A spin-4 Bose gas with collision energies 1, 0, 7, 0, 7: bounds for all particle numbers

N bosons of spin f = 4 share one spatial mode, so each has 9 states. With n_F the number of pairs of total spin F = 0, 2, 4, 6, 8,
H = n₀ + 7 n₄ + 7 n₈.
Bound the ground-state energy E_N for every N, and the energy per pair e = lim 2E_N/N².

Bounds are rounded outwards (lower ones down, upper ones up). Gaps and percentages come from the printed numbers.

The energy per pair is linear in the fractions x_F of pairs with each F, and any condensate bounds it from above. In one Zeeman state the x_F are squared Clebsch–Gordan coefficients, and the energies are about 7 for |4⟩, 3.733 for |3⟩, 5.218 for |2⟩, 4 for |1⟩ and 3.909 for |0⟩. The lowest has x = (0, 0, 0, 7/15, 8/15). Among all superpositions of two Zeeman states, the following have the two lowest interior minima. The state √p |3⟩ + √(1 − p) |−2⟩ has (56/15) p² + (287/55) (1 − p)² + (84/55) p(1 − p), which is 28/11 ≤ 2.546 at p = 3/5. The state √p |3⟩ + √(1 − p) |−1⟩ has (56/15) p² + 4 (1 − p)² + (28/11) p(1 − p), which is 6041/2354 ≤ 2.567 at p = 225/428. Varying all 9 amplitudes gives e ≤ 2.486, with x ≈ (0.00040, 0.20365, 0.10193, 0.44100, 0.25302).

For k = 1, …, 8, the rank-k multipole's square, N + 2 Σ R_k(F) n_F with the 6j symbol R_k(F) = 9{4 4 F; 4 4 k}, isn't negative. So G_k = Σ R_k(F) x_F ≥ −1/(N − 1), which tends to 0. Minimizing over the x_F under such conditions bounds e from below. Start from e ≥ 0 at x₂ = 1, and each time impose the violated one that gains most. Only the closest runners-up are named, and bounds come from the unrounded minima.
1. G₃ = (−770 x₀ − 167 x₂ + 365 x₄ − 119 x₆ + 196 x₈)/770 is −0.217 there. Imposing G₃ ≥ 0 gives e ≥ 1.721, at x₄ = 119/484 and x₆ = 365/484. In its place, G₁ (which was −0.85) would give no gain, G₄ (which was −0.15) would give no gain and G₆ (which was −0.51) would give no gain.
2. G₂ = (1540 x₀ + 883 x₂ − 230 x₄ − 791 x₆ + 784 x₈)/1540 is −0.424 there. Imposing G₂ ≥ 0 gives e ≥ 1.983, at x₂ ≈ 0.378, x₄ ≈ 0.283 and x₆ ≈ 0.339. In its place, G₁ (which was −0.085) would give 1.909.
3. G₁ = (−20 x₀ − 17 x₂ − 10 x₄ + x₆ + 16 x₈)/20 is −0.446 there. Imposing G₁ ≥ 0 gives e ≥ 2.474, at x₂ ≈ 0.202, x₄ ≈ 0.103, x₆ ≈ 0.444 and x₈ ≈ 0.251. In its place, G₆ (which was −0.021) would give 2.067.
All 8 now hold. As Σ x_F = 1,
x₀ + 7 x₄ + 7 x₈ = 245/99 + (56/5) G₃ + (14/9) G₂ + (182/165) G₁ + (102/11) x₀,
so for every N, (245/99) N(N − 1) − (1372/99) N ≤ 2E_N ≤ 2.486 N(N − 1).

Unrounded, the best condensate has G₁ ≈ 0, G₂ ≈ 0.0042, G₃ ≈ 0, G₄ ≈ 0.13, G₅ ≈ 0.25, G₆ ≈ 0.027, G₇ ≈ 0.11, G₈ ≈ 0.12. With its energy rounded up to 2.486, the excess of 0.012 over 2.474 comes from the certificate's terms (multiplier times value in the unrounded state), led by (14/9)·0.00424 for G₂ (55%) and (102/11)·0.000402 for x₀ (31%). The other 14% is rounding.

Any q of the bosons have at least the q-particle ground energy, so that energy per pair also bounds e. It can be taken for the plain H, or after subtracting the best multiples of the G_k.
q | levels | e ≥, plain | e ≥, with G_k | gap | time
2 | 5 | 0.000 | 2.474 | 0.76% | <1 ms
3 | 13 | 0.558 | 2.474 | 0.76% | 70 ms
4 | 33 | 0.991 | 2.474 | 0.76% | 0.1 s
6 | 151 | 1.546 | 2.474 | 0.76% | 0.3 s
8 | 526 | 1.770 | 2.474 | 0.76% | 0.8 s
Gaps are shares of 61/15 − 2.486, the gain over the mean pair energy. So 2.474 ≤ e ≤ 2.486. With the energy capped at that upper bound, the linear program proves that the optimal condensate has x₀ ≤ 0.002 and a spin per boson, √(20 G₁), of at most 0.46.

At finite N, the bounds on E_N are:
N | ≥ (same certificate) | ≥ (linear program at this N) | ≤ (diagonalization) | ≤ (condensate)
6 | −4.5 | 0.6 | 23.2 | 37.3
8 | 13.8 | 14.0 | 49.6 | 69.7
9 | 26.7 | 26.7 | 64.4 | 89.5
12 | 80.1 | 80.1 | 133.1 | 164.1
16 | 186.1 | 186.1 | 256.5 | 298.4